Raising a lower bound a few pairs of Majorana operators at a time: one C–O σ bond and one lone pair of methanediol with its C–O3 bond stretched to 1.80 Å

Methanediol (CH₄O₂, SMILES OCO, with its heavy atoms numbered from the left), with its C–O3 bond stretched from 1.39 to 1.80 Å. We keep 4 electrons in 3 atom-centred combinations of RHF/6-31G orbitals, and freeze the other 22. They are 1 = p(O3), 2 = sp(C→O3), 3 = sp(O3→C).

Let a_p and b_p remove an up and a down electron from orbital p, and E_pq = a_p†a_q + b_p†b_q. Then H = Σ h_pq E_pq + ½ Σ (pq|rs) (E_pq E_rs − δ_qr E_ps) is defined by these rounded integrals, with h_pq = h_qp and (pq|rs) = (qp|rs) = (rs|pq). Any others are set to zero. That can drop small repulsion integrals. With that and the rounding, this H is only a model of the active space. Energies are in millihartree.
h11 = −2343, h22 = −1458, h33 = −2535, h12 = −7, h23 = −231
(11|11) = 756, (11|22) = 330, (11|33) = 711, (22|22) = 683, (22|33) = 396, (33|33) = 860
(12|12) = 3, (13|13) = 52, (23|23) = 11
(11|12) = 2, (11|13) = −2, (11|23) = −6, (22|23) = 8, (33|12) = 2, (33|13) = −2
(12|13) = 2

Number the spin orbitals so that c_p = a_p and c_(p+3) = b_p. Take the Majorana operators x_j = c_j† + c_j and w_j = c_j† − c_j, the second without its usual factor of i, to keep everything real. They all anticommute, and x_j† = x_j, w_j† = −w_j, x_j² = 1 and w_j² = −1. The occupation of spin orbital j is (1 − x_j w_j)/2. Then H is the average of this sum and its image under the exchange of up and down, j ↔ j + 3:
−4357.25 + 951.5 x1w1 + 4 x1w2 + 2 x1w3 − 4 w1x2 − 2 w1x3 + 397.5 x2w2 + 234 x2w3 − 234 w2x3 + 1029.5 x3w3 + 163.5 x1w1x2w2 − 4 x1w1x2w3 + 4 x1w1w2x3 + 329.5 x1w1x3w3 + 189 x1w1x4w4 + x1w2x4w4 − x1w3x4w4 − w1x2x4w4 + w1x3x4w4 + 165 x1w1x5w5 − 3 x1w1x5w6 + 3 x1w1w5x6 + 355.5 x1w1x6w6 + x1w2x3w3 + 0.75 x1w2x4w5 + x1w3x4w5 − 1.5 x1w2w4x5 − w1x3x4w5 + x1w2x6w6 + 13 x1w3x4w6 − x1w3w4x5 − 26 x1w3w4x6 − x1w3x6w6 − w1x2x3w3 + 0.75 w1x2w4x5 + w1x3w4x5 − w1x2x6w6 + 13 w1x3w4x6 + w1x3x6w6 + 192.5 x2w2x3w3 + 170.75 x2w2x5w5 + 4 x2w3x5w5 − 4 w2x3x5w5 + 198 x2w2x6w6 + 2.75 x2w3x5w6 − 5.5 x2w3w5x6 + 2.75 w2x3w5x6 + 215 x3w3x6w6

E₀ is the lowest energy of this finite-basis H for N↑ = 2 up and N↓ = 2 down electrons. ⟨H⟩ is linear in the moments, the expectation values of products of Majorana operators. As H is real, we can take the state to be real. Then products that are minus their own adjoint have moment zero, and so do those that change N↑ by an odd number. We also average the state over the exchange, so that images have the same moment. Minimizing ⟨H⟩ over all values of the moments that meet a chosen set of necessary conditions is a semidefinite program, and gives a lower bound (the moment or sum-of-squares hierarchy, or bootstrap).

The conditions that we impose are:
- Box bounds: every moment is within ±1.
- The square O†O has ⟨O†O⟩ ≥ 0 for every real combination O of the operators in a chosen basis, so that their moment matrix ⟨A†B⟩ is positive semidefinite. The basis can hold 1 and any product of two Majorana operators. The matrix has two blocks: mixed, for those that change N↑ by one, and same-spin, for the others. A moment enters the program when it first appears in H or in a condition, so a larger basis can bring new unknowns. So we test a candidate on the known part of its matrix, leaving out the operators whose products with it are new moments.
- Sum rules: ⟨(2N↑ − 4)P⟩ = ⟨(2N↓ − 4)P⟩ = 0 for every operator P that the basis can hold, where 2N↑ = 3 − x1w1 − x2w2 − x3w3 and 2N↓ = 3 − x4w4 − x5w5 − x6w6.

This H is small enough to diagonalize, so we do that first. To make a trial state, we take the main kets of the exact lowest state, and optimize and round their amplitudes. This trial state, which we don't normalize, gives an upper bound. Its kets give the occupations of the spin orbitals, whose creators stand in that order.
ψ = 20|101101⟩ + 19|101110⟩ + 19|110101⟩ + 9|110110⟩
Its energy is U ≈ −5857.336. By the gap we mean U minus the lower bound, and by a gain or loss a rise or fall of the lower bound. We also use E₀ to judge our progress and decide when to stop.

We start with these operators in the basis:
Block same-spin: 1
The bound is then −6363.

At each step we look for single operators or small groups that would rule out the current minimizer, and shortlist them, mainly by cheap estimates that use ψ. We try each candidate by solving again, and keep the one that raises the bound most per operator. Those that we show or work through are picked afterwards: the winner, and a sample that favours large gains and violations. Choices are made before rounding, and ties or very near ties are broken arbitrarily. Gains, losses and computed bounds follow from the rounded gaps, so a very small gain or loss shows as zero. Moments, matrix entries, weights and other diagnostics are each rounded from unrounded values, so they can disagree in the last digits, or show as zero when small. Numbers are computed in floating point unless they are called proved. Proved bounds are rounded outwards, and the windows between them come from the printed numbers. By the minimizer we mean the optimal moments, taken near their analytic centre if they aren't unique.

In tables, O combines the new operators, and perhaps some already in the basis, so that its square has a negative average at the minimizer.

Steps 1 and 2, showing only what we keep:
step | gap | add | O | ⟨O†O⟩ | in ψ | gain
1 | 506 | x2w2, x5w5 | x2w2 + x5w5 − 1 | −3.0 | 1.5 | 186
2 | 320 | x2x3 | x2w2 + 0.8 x2x3 + 0.6 x5w5 | −0.60 | 0.29 | 159

The dual solution is a certificate: it writes ⟨H⟩ as the bound plus nonnegative terms, such as weighted squares. A term's slack is its value in ψ, so the slacks add up to the gap and show where the bound, or ψ, falls short. In a tight certificate, an operator's square can therefore have a large weight only if the operator nearly annihilates ψ. A certificate's split into squares isn't unique, so squares that we quote in different places can come from different splits.

Step 3. The gap is 160.8. We try 29 candidates, and show 7.
Terms with most slack, taking at most one from each block: 42(1 − ⟨x1w1x6w6⟩) has 30; 26(1 − ⟨x1w3w4x6⟩) has 26; 7.0(1 + ⟨x1w1x4w4⟩) has 14.
The off-diagonal moments that lower the minimizer's energy most, relative to ψ, are ⟨x1w3w4x6⟩ = 1 (0.00 in ψ; coefficient −26 in ⟨H⟩, counting every term with this moment), ⟨x1w3x4w6⟩ = −1 (0.00 in ψ; coefficient 13 in ⟨H⟩), ⟨w1x3w4x6⟩ = −1 (0.00 in ψ; coefficient 13 in ⟨H⟩) and ⟨x2w3w5x6⟩ = 1 (−0.90 in ψ; coefficient −5.5 in ⟨H⟩).
add | O | ⟨O†O⟩ | in ψ | gain
x1w1 | x2w2 + 0.7 x1w1 + 0.7 x2x3 | −0.69 | 0.33 | 13.0
x1x2 | x2w2 − 0.7 x1x2 + 0.7 x2x3 | −0.69 | 0.70 | 4.0
w1w2, w1x3 | w1w2 + w1x3 + x2w2 + x2x3 | −7.6 | 0.34 | 10.0
w1x3 | w1x3 + x2w2 + x2x3 | −2.8 | 1.2 | 8.3
x3w3, x4w4 | x3w3 − 0.6 x2x3 − 0.5 x4w4 + 0.5 | −1.1 | 0.73 | 56.6
x5w6 | x2w2 + 0.7 x2x3 + 0.7 x5w6 | −0.69 | 0.21 | 2.8
x2x6, w3w5, w3x6 | x2x6 + w3w5 + w3x6 | −2.6 | 1.1 | 9.0
We keep x3w3 and x4w4. To see why x3w3 and x2x3 go together, note that x3w3|110101⟩ = x2x3|101101⟩. These kets have amplitudes 19 and 20 in ψ, so they cancel in x3w3 − 0.95 x2x3. Its square averages to 0.16 in ψ, against 1.0 for x3w3 alone. The new certificate has x3w3 in the square of x2x3 − 0.75 x3w3 + 0.39 x5w5 + 0.38 x2w2 + …, with weight 117, and its cross terms with x3w3 supply 176 of the coefficient 234 of ⟨x2w3⟩ in ⟨H⟩.

Step 4. The gap is 104.2. We try 28 candidates, and show 9.
Off the diagonal, the energy is lowered most by ⟨x1w3w4x6⟩ = 1 (0.00 in ψ; coefficient −26 in ⟨H⟩), ⟨x1w3x4w6⟩ = −1 (0.00 in ψ; coefficient 13 in ⟨H⟩), ⟨w1x3w4x6⟩ = −1 (0.00 in ψ; coefficient 13 in ⟨H⟩) and ⟨x2w3w5x6⟩ = 1 (−0.90 in ψ; coefficient −5.5 in ⟨H⟩).
The minimizer has ⟨x1w2⟩ = −1 (0.00 in ψ; coefficient 4 in ⟨H⟩), ⟨x1w2x5w5⟩ = 1 (0.00 in ψ; coefficient 0 in ⟨H⟩) and ⟨x2w2⟩ = 0.27. For O = x1w2 − 0.8 x5w5 + 0.8,
⟨O†O⟩ = 2.28 − 1.6⟨x1w2x5w5⟩ + 1.6⟨x1w2⟩ − 1.28⟨x2w2⟩ = 2.28 − 1.60 − 1.60 − 0.35 = −1.27, against 1.9 in ψ.
Adding x1w2 would constrain ⟨x1w2⟩, ⟨x1w2x3w3⟩ and ⟨x1w2x5w5⟩, whose box-bound terms have slack 1 + 1 + 1 = 3. It gains 3.7.
Other candidates:
add | O | ⟨O†O⟩ | in ψ | gain
w1x2 | w1x2 − x2x3 + x3w3 | −2.8 | 1.2 | 7.9
w1w2 | w1w2 + x2w2 + x2x3 | −2.8 | 1.2 | 9.9
w1x3 | w1x3 + x2w2 + x2x3 | −2.8 | 1.2 | 8.3
w1w3 | w1w3 − x2x3 + x3w3 | −2.8 | 1.2 | 9.8
x2w3, x5w6 | x2w3 − x4w4 + x5w6 | −2.8 | 1.1 | 9.1
x4x6 | x4w4 + 0.7 x4x6 + 0.7 | −0.76 | 0.58 | 5.7
w4w6 | x4w4 − 0.7 w4w6 + 0.7 | −0.76 | 0.58 | 5.7
x2x6, w3w5, w3x6 | x2x6 + w3w5 + w3x6 | −2.5 | 1.1 | 8.5
We keep w1w2.

Step 5. The gap is 94.3. We try 24 candidates, and show 9.
The minimizer has ⟨x2w3x5w5⟩ = −1 (−0.35 in ψ; coefficient 4 in ⟨H⟩) and ⟨w2x3⟩ = 0.88. For O = x2w2 + 0.7 x2x3 + 0.7 x5w6,
⟨O†O⟩ = 1.98 − 1.4⟨w2x3⟩ + 1.4⟨x2w3x5w5⟩ = 1.98 − 1.23 − 1.40 = −0.65, against 0.21 in ψ.
Adding x5w6 would constrain ⟨x2w3x5w5⟩, whose box-bound term has slack 3. It gains 3.2.
Other candidates:
add | O | ⟨O†O⟩ | in ψ | gain
x1w3 | x1w3 − 0.9 x4w4 + 0.8 x5w5 − 0.9 | −0.71 | 1.6 | 0.9
x2w3 | x2w3 − 0.6 x4w4 + 0.6 x5w5 | −0.45 | 0.39 | 3.6
x2w3, w2x3, w5x6 | x4w4 + w5x6 − 0.6 x2w3 + 0.6 w2x3 | −3.2 | 1.6 | 20.8
x2w3, x5w6 | x2w3 − x4w4 + x5w6 | −2.8 | 1.1 | 9.1
x2w3, w5x6 | x2w3 − x4w4 − w5x6 | −2.8 | 1.1 | 15.7
w2x3, x5w6 | w2x3 + x4w4 − x5w6 | −2.8 | 1.1 | 15.6
w5x6 | x2w2 + 0.7 x2x3 − 0.7 w5x6 | −0.66 | 0.21 | 3.2
x2w5, x2x6, w3w5 | x2w5 + x2x6 + w3w5 | −2.5 | 1.1 | 8.5
We keep x2w3 and w5x6.

Step 6. The gap is 78.6. We try 25 candidates, and show 10.
Terms with most slack: 26(1 − ⟨x1w3w4x6⟩) has 26; 13(1 + ⟨x1w3x4w6⟩) has 13; 13(1 + ⟨w1x3w4x6⟩) has 13.
(a) The minimizer has ⟨x1w3w4x6⟩ = 1 (0.00 in ψ; coefficient −26 in ⟨H⟩) and ⟨x1w1⟩ = −1. For O = x1w4 + 0.7 x1x4 + 0.7 w3x6,
⟨O†O⟩ = 1.98 + 1.4⟨x1w1⟩ − 1.4⟨x1w3w4x6⟩ = 1.98 − 1.40 − 1.40 = −0.82, against 0.58 in ψ.
Adding x1x4, x1w4 and w3x6 would constrain ⟨x1w3w4x6⟩, whose box-bound term has slack 26. They gain 16.7.
(b) The minimizer has ⟨x2w3x5w6⟩ = −1 (0.90 in ψ; coefficient 2.75 in ⟨H⟩) and ⟨x2w3⟩ = −0.89. For O = x2w3 + x5w6 + 1,
⟨O†O⟩ = 3 + 2⟨x2w3x5w6⟩ + 4⟨x2w3⟩ = 3.00 − 2.00 − 3.56 = −2.56, against 1.1 in ψ.
Adding x5w6 would constrain ⟨x2w3x5w6⟩, whose box-bound term has slack 5. It gains 5.6.
Gains from other candidates: x1w2 → 1.0; w1x2 → 0.9; w1x3 → 0.9; w2x3 → 5.1; x4w6 → 1.0; x1w4, w1w4 and w3x6 → 16.7; x1w4, x2x6 and w3x6 → 13.8; x1w4, w3w5 and w3x6 → 13.8.
We keep x1x4, x1w4 and w3x6. Note that x1x4|101101⟩ = −x1w4|101101⟩. So this ket of ψ is annihilated by x1x4 + x1w4. Its square averages to 0 in ψ, against 1.0 for x1x4 alone. The new certificate has x1x4 in the square of x1w4 + 0.87 x1x4 + 0.49 w3x6, with weight 27.

Step 7. The gap is 61.9. We try 47 candidates, and show 8.
(a) The minimizer has ⟨x1w3x4w6⟩ = −1 (0.00 in ψ; coefficient 13 in ⟨H⟩) and ⟨x1w1⟩ = −0.87. For O = x1x4 + 0.8 w3w6 + 0.7 x1w4,
⟨O†O⟩ = 2.13 + 1.6⟨x1w3x4w6⟩ + 1.4⟨x1w1⟩ = 2.13 − 1.60 − 1.22 = −0.69, against 0.73 in ψ.
Adding w3w6 would constrain ⟨x1w3x4w6⟩, whose box-bound term has slack 13. It gains 13.7.
(b) The minimizer has ⟨w2x3w5x6⟩ = −1 (0.90 in ψ; coefficient 2.75 in ⟨H⟩) and ⟨w2x3⟩ = 0.85. For O = w2x3 + w5x6 − 0.9,
⟨O†O⟩ = 2.81 + 2⟨w2x3w5x6⟩ − 3.6⟨w2x3⟩ = 2.81 − 2.00 − 3.06 = −2.25, against 1.3 in ψ.
Adding w2x3 would constrain ⟨w2x3w5x6⟩, whose box-bound term has slack 5. It gains 5.0.
Gains from other candidates: w2w3 → 6.1; x4w5 → 1.0; x5w6 → 8.8; x1w6 → 0.0; w1x6 → 0.0; w1w6 → 0.0.
We keep w3w6.

Step 8. The gap is 48.2. We try 47 candidates, and show 11.
Terms with most slack: 13(1 + ⟨w1x3w4x6⟩) has 13; the square of x1w4 + 0.91 x1x4 + 0.5 w3x6 + 0.27 w3w6 with weight 26 has 7; the square of x2x3 + 0.68 x2w2 − 0.5 x3w3 − 0.51 + … with weight 152 has 5.
(a) The minimizer has ⟨x2w3x5w6⟩ = −1 (0.90 in ψ; coefficient 2.75 in ⟨H⟩) and ⟨x2w3⟩ = −0.86. For O = x2x5 + w3w6 + 0.9 w3x5,
⟨O†O⟩ = 2.81 + 2⟨x2w3x5w6⟩ + 3.6⟨x2w3⟩ = 2.81 − 2.00 − 3.10 = −2.29, against 1.3 in ψ.
Adding x2x5 and w3x5 would bring in the new moment ⟨x1x2x4x5⟩, and constrain ⟨x2w3x5w6⟩ and ⟨x1w3w4x5⟩, whose box-bound terms have slack 5.2 + 1.0 = 6.2. They gain 5.5, and separately they gain 0.2 and 1.2.
(b) For O = x2w3 + x5w6 + 0.9,
⟨O†O⟩ = 2.81 + 2⟨x2w3x5w6⟩ + 3.6⟨x2w3⟩ = 2.81 − 2.00 − 3.10 = −2.29, against 1.3 in ψ.
Adding x5w6 would constrain ⟨x2w3x5w6⟩, whose box-bound term has slack 5.2. It gains 8.4.
Gains from other candidates: x1w2 → 0.9; x1w3 → 0.9; w1x2 → 0.9; w1x3 → 0.9; w2x3 → 4.8; x4w5 → 1.0; w1w4 and x3x6 → 13.9; w2x6 → 1.0; x3w4 → 0.0.
We keep x5w6. The new certificate has x5w6 in the square of x2w2 + 0.93 x2x3 − 0.34 x5w6 − 0.08 x2w3 − 0.97 + …, with weight 51, and its cross terms with x5w6 supply all of the coefficient 2.75 of ⟨x2w3x5w6⟩ in ⟨H⟩.

Step 9. The gap is 39.8. We try 46 candidates, and show 6.
Off the diagonal, the energy is lowered most by ⟨w1x3w4x6⟩ = −1 (0.00 in ψ; coefficient 13 in ⟨H⟩), ⟨x1w3w4x6⟩ = 0.30 (0.00 in ψ; coefficient −26 in ⟨H⟩) and ⟨w2x3w5x6⟩ = −1 (0.90 in ψ; coefficient 2.75 in ⟨H⟩).
add | O | ⟨O†O⟩ | in ψ | gain
w2x3 | w2x3 + w5x6 − 0.9 | −2.3 | 1.3 | 5.5
w4x6 | x2w2 − 0.8 w4x6 + 0.7 x2x3 | −0.68 | 0.85 | 1.0
w1w4, x3x6 | w1w4 + 0.7 x1w4 + 0.7 x3x6 | −0.73 | 0.58 | 13.3
w1w5 | x1x4 + 0.9 x1w4 + 0.5 w1w5 | −0.13 | 0.26 | 0.0
w2w6 | x1x4 + 0.7 x1w4 + 0.7 w2w6 | −0.73 | 0.58 | 1.0
w3w5 | x1x4 + 0.7 x1w4 + 0.7 w3w5 | −0.73 | 0.58 | 1.3
We keep w1w4 and x3x6. Note that w1w4|101101⟩ = −x1w4|101101⟩. So this ket of ψ is annihilated by w1w4 + x1w4. Its square averages to 0 in ψ, against 1.0 for w1w4 alone. The new certificate has w1w4 in the square of x1w4 + 0.67 w1w4 + 0.39 x1x4 + 0.12 x3x6 + …, with weight 85, and its cross terms with w1w4 supply all of the coefficient 13 of ⟨w1x3w4x6⟩ in ⟨H⟩.

Step 10. The gap is 26.50. We try 52 candidates, and show 11.
Terms with most slack: 2.8(1 + ⟨w2x3w5x6⟩) has 5; the square of x2x3 + 0.89 x2w2 + 0.52 x5w5 − 0.74 + … with weight 76 has 5.
(a) The minimizer has ⟨w2x3w5x6⟩ = −1 (0.90 in ψ; coefficient 2.75 in ⟨H⟩) and ⟨w2x3⟩ = 0.87. For O = w2w5 + w2x6 + x3x6,
⟨O†O⟩ = 3 − 4⟨w2x3⟩ + 2⟨w2x3w5x6⟩ = 3.00 − 3.48 − 2.00 = −2.48, against 1.1 in ψ.
Adding w2w5 and w2x6 would bring in the new moments ⟨w1w2w4w5⟩ and ⟨w2w3w5w6⟩, and constrain ⟨w2x3w5x6⟩, ⟨w1x3x4w5⟩ and ⟨x1w2x4w5⟩, whose box-bound terms have slack 5.2 + 1.0 + 0.8 = 7.0. They gain 7.14, and separately they gain 0.71 and 2.23.
(b) For O = w2x3 + w5x6 − 1,
⟨O†O⟩ = 3 + 2⟨w2x3w5x6⟩ − 4⟨w2x3⟩ = 3.00 − 2.00 − 3.48 = −2.48, against 1.1 in ψ.
Adding w2x3 would constrain ⟨w2x3w5x6⟩, whose box-bound term has slack 5.2. It gains 5.44.
Gains from other candidates: x4w6 → 0.88; w1x4 → 1.94; x2w4, w2w5 and w2x6 → 8.11; x2x5 → 0.72; w2x4 → 0.02; w2x5 and x3x5 → 2.52; w2w5 → 0.71; x3x4 → 0.03; w3x4 → 0.03.
We keep w2x3.

Step 11. The gap is 21.06. We try 51 candidates, and show 9.
(a) The minimizer has ⟨x1w2w4x5⟩ = 1 (0.00 in ψ; coefficient −1.5 in ⟨H⟩), ⟨x1w2x5w5⟩ = 1 (0.00 in ψ; coefficient 0 in ⟨H⟩), ⟨w1x2x5w5⟩ = −1 (0.00 in ψ; coefficient 0 in ⟨H⟩) and ⟨x2w2x5w5⟩ = −0.30. For O = x1w2 − w4x5 − 0.7 x2w2 − 0.7 x5w5,
⟨O†O⟩ = 2.98 − 2⟨x1w2w4x5⟩ − 1.4⟨x1w2x5w5⟩ + 1.4⟨w1x2x5w5⟩ + 0.98⟨x2w2x5w5⟩ = 2.98 − 2.00 − 1.40 − 1.40 − 0.29 = −2.11, against 2.8 in ψ.
Adding x1w2 and w4x5 would bring in 4 new moments, and constrain ⟨x1w2w4x5⟩, ⟨x1w2x5w5⟩ and ⟨w1x2x5w5⟩, whose box-bound terms have slack 1.5 + 1.0 + 1.0 = 3.5. They gain 3.07, and separately they gain 0.86 and 0.83.
(b) The minimizer has ⟨w1x3x4w5⟩ = 1 (0.00 in ψ; coefficient −1 in ⟨H⟩) and ⟨x1w1⟩ = −0.95. For O = x1w4 + 0.7 x1x4 + 0.7 w2x6,
⟨O†O⟩ = 1.98 + 1.4⟨x1w1⟩ − 1.4⟨w1x3x4w5⟩ = 1.98 − 1.33 − 1.40 = −0.75, against 0.58 in ψ.
Adding w2x6 would constrain ⟨w1x3x4w5⟩, whose box-bound term has slack 1.0. It gains 2.08.
Gains from other candidates: w4x5 → 0.83; w1w6 → 0.17; w2x4 → 0.14; w2w4 → 0.00; w2x5 → 1.36; w2w5 → 0.72; w3x5 → 2.08.
We keep w2x6. Note that w2x6|110101⟩ = −x3x6|101101⟩. These kets have amplitudes 19 and 20 in ψ, so they cancel in w2x6 + 0.95 x3x6. Its square averages to 0.16 in ψ, against 1.0 for w2x6 alone. The new certificate has w2x6 in the square of w1w4 − 0.83 x1x4 + 0.43 x3x6 + 0.37 w2x6 + 0.15 x1w4 + …, with weight 9.2, and its cross terms with w2x6 supply all of the coefficient −1 of ⟨w1x3x4w5⟩ in ⟨H⟩.

Step 12. The gap is 18.98. We try 51 candidates, and show 10.
Terms with most slack: the square of x2x3 + 0.83 x2w2 + 0.49 x5w5 − 0.67 + … with weight 100 has 4.9; the square of x1x4 + 0.99 x1w4 + 0.21 w3w6 − 0.17 w2x6 + … with weight 31 has 2.1.
(a) The minimizer has ⟨x1w3w4x5⟩ = 1 (0.00 in ψ; coefficient −1 in ⟨H⟩) and ⟨x1w1⟩ = −0.96. For O = x1w4 + 0.7 x1x4 + 0.7 w3x5,
⟨O†O⟩ = 1.98 + 1.4⟨x1w1⟩ − 1.4⟨x1w3w4x5⟩ = 1.98 − 1.34 − 1.40 = −0.76, against 0.58 in ψ.
Adding w3x5 would bring in the new moment ⟨w2w3x5x6⟩, and constrain ⟨x1w3w4x5⟩, whose box-bound term has slack 1.0. It gains 3.07.
(b) The minimizer has ⟨x1w3x5w5⟩ = −1 (0.00 in ψ; coefficient 0 in ⟨H⟩) and ⟨w2x3⟩ = 0.87. For O = x2w2 + 0.8 x4w6 + 0.7 x2x3,
⟨O†O⟩ = 2.13 + 1.6⟨x1w3x5w5⟩ − 1.4⟨w2x3⟩ = 2.13 − 1.60 − 1.22 = −0.69, against 0.85 in ψ.
Adding x4w6 would bring in the new moments ⟨x1w3x5w6⟩ and ⟨x1w3w5x6⟩, and constrain ⟨x1w3x5w5⟩, whose box-bound term has slack 1.0. It gains 0.76.
Gains from other candidates: x1w2, x4w6 and w4x5 → 4.97; w4x5 → 0.83; x2x5 → 0.83; x2x6 → 1.09; x2w6 → 1.97; w2x5, w2w6 and w3x5 → 6.41; w2x5 and x3x5 → 2.58; w2w6 → 0.99.
We keep w3x5. Note that w3x5|101110⟩ = −w3w6|101101⟩. These kets have amplitudes 19 and 20 in ψ, so they cancel in w3x5 + 0.95 w3w6. Its square averages to 0.16 in ψ, against 1.0 for w3x5 alone. The new certificate has w3x5 in the square of w3w6 + 0.88 w3x5 + 0.63 x1x4 + 0.07 x1w4 + …, with weight 8.0, and its cross terms with w3x5 supply all of the coefficient −1 of ⟨x1w3w4x5⟩ in ⟨H⟩.

Step 13. The gap is 15.91. We try 51 candidates, and show 10.
Off the diagonal, the energy is lowered most by ⟨x1w3w4x6⟩ = 0.09 (0.00 in ψ; coefficient −26 in ⟨H⟩), ⟨x2w3w5x6⟩ = −0.62 (−0.90 in ψ; coefficient −5.5 in ⟨H⟩), ⟨x1w2w4x5⟩ = 1 (0.00 in ψ; coefficient −1.5 in ⟨H⟩) and ⟨x1w3x4w5⟩ = −1 (0.00 in ψ; coefficient 1 in ⟨H⟩).
add | O | ⟨O†O⟩ | in ψ | gain
x1w2, x4w6, w4x5 | x1w2 + x4w6 − w4x5 | −2.8 | 1.2 | 5.14
w1x3 | w1x3 − 0.8 x5w5 + 0.7 w1w2 | −0.70 | 0.85 | 0.86
x4w5 | x2w2 − 0.8 x4w5 + 0.7 x2x3 | −0.70 | 0.85 | 0.97
w1x6 | x1w4 + 0.9 x1x4 − 0.5 w1x6 | −0.25 | 0.26 | 0.07
x2w4, w2x5, x3x5 | w2x5 + 0.6 x1w4 − 0.6 x2w4 + 0.5 x3x5 | −1.3 | 1.1 | 4.80
x2x5 | w1w4 + 0.7 x1w4 + 0.7 x2x5 | −0.80 | 0.58 | 1.88
x2x6 | w1w4 + 0.7 x1w4 + 0.7 x2x6 | −0.80 | 0.58 | 1.07
x2w6 | w3w6 + 0.6 x2w6 + 0.6 w3x5 − 0.3 w2x6 | −0.062 | 0.079 | 1.87
w2x5 | x1w4 + 0.7 x1x4 + 0.7 w2x5 | −0.80 | 0.58 | 1.97
w3w5 | x1x4 + 0.7 x1w4 + 0.7 w3w5 | −0.80 | 0.58 | 1.07
We keep w2x5.

Step 14. The gap is 13.94. We try 50 candidates, and show 7.
add | O | ⟨O†O⟩ | in ψ | gain
x1w2, x4w5 | x1w2 + 0.6 w1w2 + 0.6 x4w5 − 0.6 x5w5 | −1.5 | 0.88 | 1.66
w1x3 | w1x3 + 0.7 w1w2 − 0.7 x5w5 | −0.66 | 0.70 | 0.87
w4x6 | x2w2 + 0.7 x2x3 − 0.7 w4x6 | −0.66 | 0.70 | 0.94
w1w5, x2w4, x3x5 | w2x5 + x3x5 + 0.7 w1w5 − 0.7 x2w4 | −1.6 | 1.1 | 2.85
x2x5 | w1w4 + 0.7 x1w4 + 0.7 x2x5 | −0.80 | 0.58 | 2.02
x2x6 | w1w4 + 0.7 x1w4 + 0.7 x2x6 | −0.80 | 0.58 | 1.42
x2w6 | w3w6 + 0.6 x2w6 + 0.6 w3x5 − 0.3 w2x6 + 0.2 w2x5 | −0.093 | 0.035 | 2.85
We keep x2w6.

Step 15. The gap is 11.09. We try 49 candidates, and show 10.
Terms with most slack: the square of x1w4 + 0.54 w1w4 + 0.47 x1x4 + 0.23 w3x6 + … with weight 72 has 1.8; the square of x2x3 + 0.91 x2w2 + 0.4 x5w5 − 0.4 + … with weight 175 has 1.5.
(a) The minimizer has ⟨x1w3x4w5⟩ = −1 (0.00 in ψ; coefficient 1 in ⟨H⟩) and ⟨x1w1⟩ = −0.97. For O = x1x4 + 0.7 x1w4 + 0.7 w2w6,
⟨O†O⟩ = 1.98 + 1.4⟨x1w1⟩ + 1.4⟨x1w3x4w5⟩ = 1.98 − 1.36 − 1.40 = −0.78, against 0.58 in ψ.
Adding w2w6 would bring in the new moment ⟨w1w3w4w5⟩, and constrain ⟨x1w3x4w5⟩, whose box-bound term has slack 1.0. It gains 2.11.
(b) The minimizer has ⟨w1x2w4x5⟩ = −1 (0.00 in ψ; coefficient 0.75 in ⟨H⟩). For O = w1w4 + 0.7 x1w4 + 0.7 x2x5,
⟨O†O⟩ = 1.98 + 1.4⟨x1w1⟩ + 1.4⟨w1x2w4x5⟩ = 1.98 − 1.36 − 1.40 = −0.78, against 0.58 in ψ.
Adding x2x5 would bring in the new moments ⟨x1x2x4x5⟩ and ⟨x2x3x5x6⟩, and constrain ⟨w1x2w4x5⟩, whose box-bound term has slack 0.8. It gains 2.49.
Gains from other candidates: x1w2 and x4w5 → 1.73; x1w3 → 0.71; x4w6 → 0.77; x1w5 → 0.99; w1w5 → 0.07; x2x6 → 1.19; w3w4 → 0.09; w3w5 → 1.13.
We keep x2x5. The new certificate has x2x5 in the square of x2w6 + 0.97 x2x5 + 0.89 w3x5 + 0.83 w3w6 + …, with weight 17, and its cross terms with x2x5 supply 62 of the coefficient 234 of ⟨x2w3⟩ in ⟨H⟩.

With 21 operators added, the bound is −5865.94 and the gap is 8.60. We stop here to keep the program small.

Gains from completing one block: same-spin → 8.02; mixed → 8.34.
Putting every allowed operator into the basis would leave a gap of 0.257.

For a proof in whole numbers, we take the conditions that we chose, and leave out operators or split blocks wherever that loses little. We then search for whole numbers near their sum-of-squares certificate for 20⟨H⟩, by lattice reduction and simulated annealing, having found nothing good enough for 4⟨H⟩. Each Gram matrix Z below is given by its lower triangle. It is positive semidefinite, since in Gaussian elimination every pivot is positive, and so Σ Z_AB ⟨A†B⟩ ≥ 0.

x2x3: 3454
x2w2: 3053 2749
x2w3: 1844 1695 1145
x5w5: 1465 1302 793 623
x5w6: −942 −845 −492 −401 276
1: −858 −720 −390 −358 232 260
w2x3: 159 195 227 76 −29 16 137
x4w4: −322 −239 −96 −129 84 132 47 90
x3w3: −238 −157 −55 −93 52 102 48 73 74
w5x6: −119 −99 −26 −48 46 46 28 30 17 24
w1w2: 52 40 16 21 −15 −19 −8 −12 −10 −5 2
Pivots: 3454, 50, 77, 0.59, 6.5, 13, 1.0, 0.71, 0.08, 0.09, 0.04

x1w4: 1934
x1x4: 1063 652
w1w4: 870 411 459
x2w6: 0 76 −66 441
x3x6: 123 0 130 −189 439
w3w6: 115 130 0 275 152 422
w2x6: 10 −77 87 −330 376 −33 404
w3x5: 10 26 0 251 187 389 6 400
x2x5: −5 0 7 322 0 269 −148 298 324
w3x6: 260 121 142 −118 247 93 209 88 −29 165
w2x5: 15 28 −12 26 0 40 −13 25 9 6 8
Pivots: 1934, 68, 1.0, 267, 177, 5.8, 0.39, 0.37, 0.53, 0.21, 0.12

Sum rules: (2N↑ − 4)(−8682 − 3250 x1w1 + 40 x1x2 − 20 x1w2 + 60 x1x3 + 20 w1x2 + 104 w1x3 − 278 x2w2 + 2068 x2x3 + 248 x2w3 − 20 w2x3 − 3340 x3w3 − 2968 x4w4 − 20 x4w5 + 20 x4w6 + 20 w4x5 − 20 w4x6 − 810 x5w5 − 132 x5w6 + 34 w5x6 − 3996 x6w6)
Subtract the averages of all these from 20⟨H⟩. For example, these coefficients of 20⟨H⟩ split as follows:
⟨x2w3⟩: 4680 = 160 (same-spin) + 2568 (mixed) + 1952 (sum rules)
⟨w2x3⟩: −4680 = −5982 (same-spin) − 752 (mixed) + 2054 (sum rules)
⟨x1w1x2w3⟩: −80 = 168 (same-spin) − 248 (sum rules)
⟨x1w1w2x3⟩: 80 = 60 (same-spin) + 20 (sum rules)
⟨x1w1x5w6⟩: −60 = −192 (same-spin) + 132 (sum rules)
⟨x1w1w5x6⟩: 60 = 94 (same-spin) − 34 (sum rules)
⟨x2w3x5w6⟩: 55 = −984 (same-spin) + 1040 (mixed) − 1 (remainder)
⟨x2w3w5x6⟩: −110 = −110 (same-spin)
The remainder is −117177 − 10⟨x1w1x4w4⟩ + 15⟨x1w2x4w5⟩ + 20⟨x1w3x4w5⟩ − 20⟨x1w2x5w5⟩ + 20⟨x1w3x5w5⟩ + ⟨w1x2w4x5⟩ + 20⟨w1x3w4x5⟩ + 20⟨w1x2x5w5⟩ − 20⟨w1x3x5w5⟩ + ⟨x2w2x5w5⟩ − ⟨x2w3x5w6⟩ − ⟨w2x3w5x6⟩, which by the box bounds is at least −117326.
So E₀ ≥ −117326/20. The computed bound was −5865.94, so this shorter proof gives up 0.36.

With the trial state, we have proved −5866.30 ≤ E₀ ≤ −5857.33, a window of 8.97. Our earlier diagonalization gave E₀ ≈ −5857.59, so the lower bound is off by 8.71 and the upper by 0.26.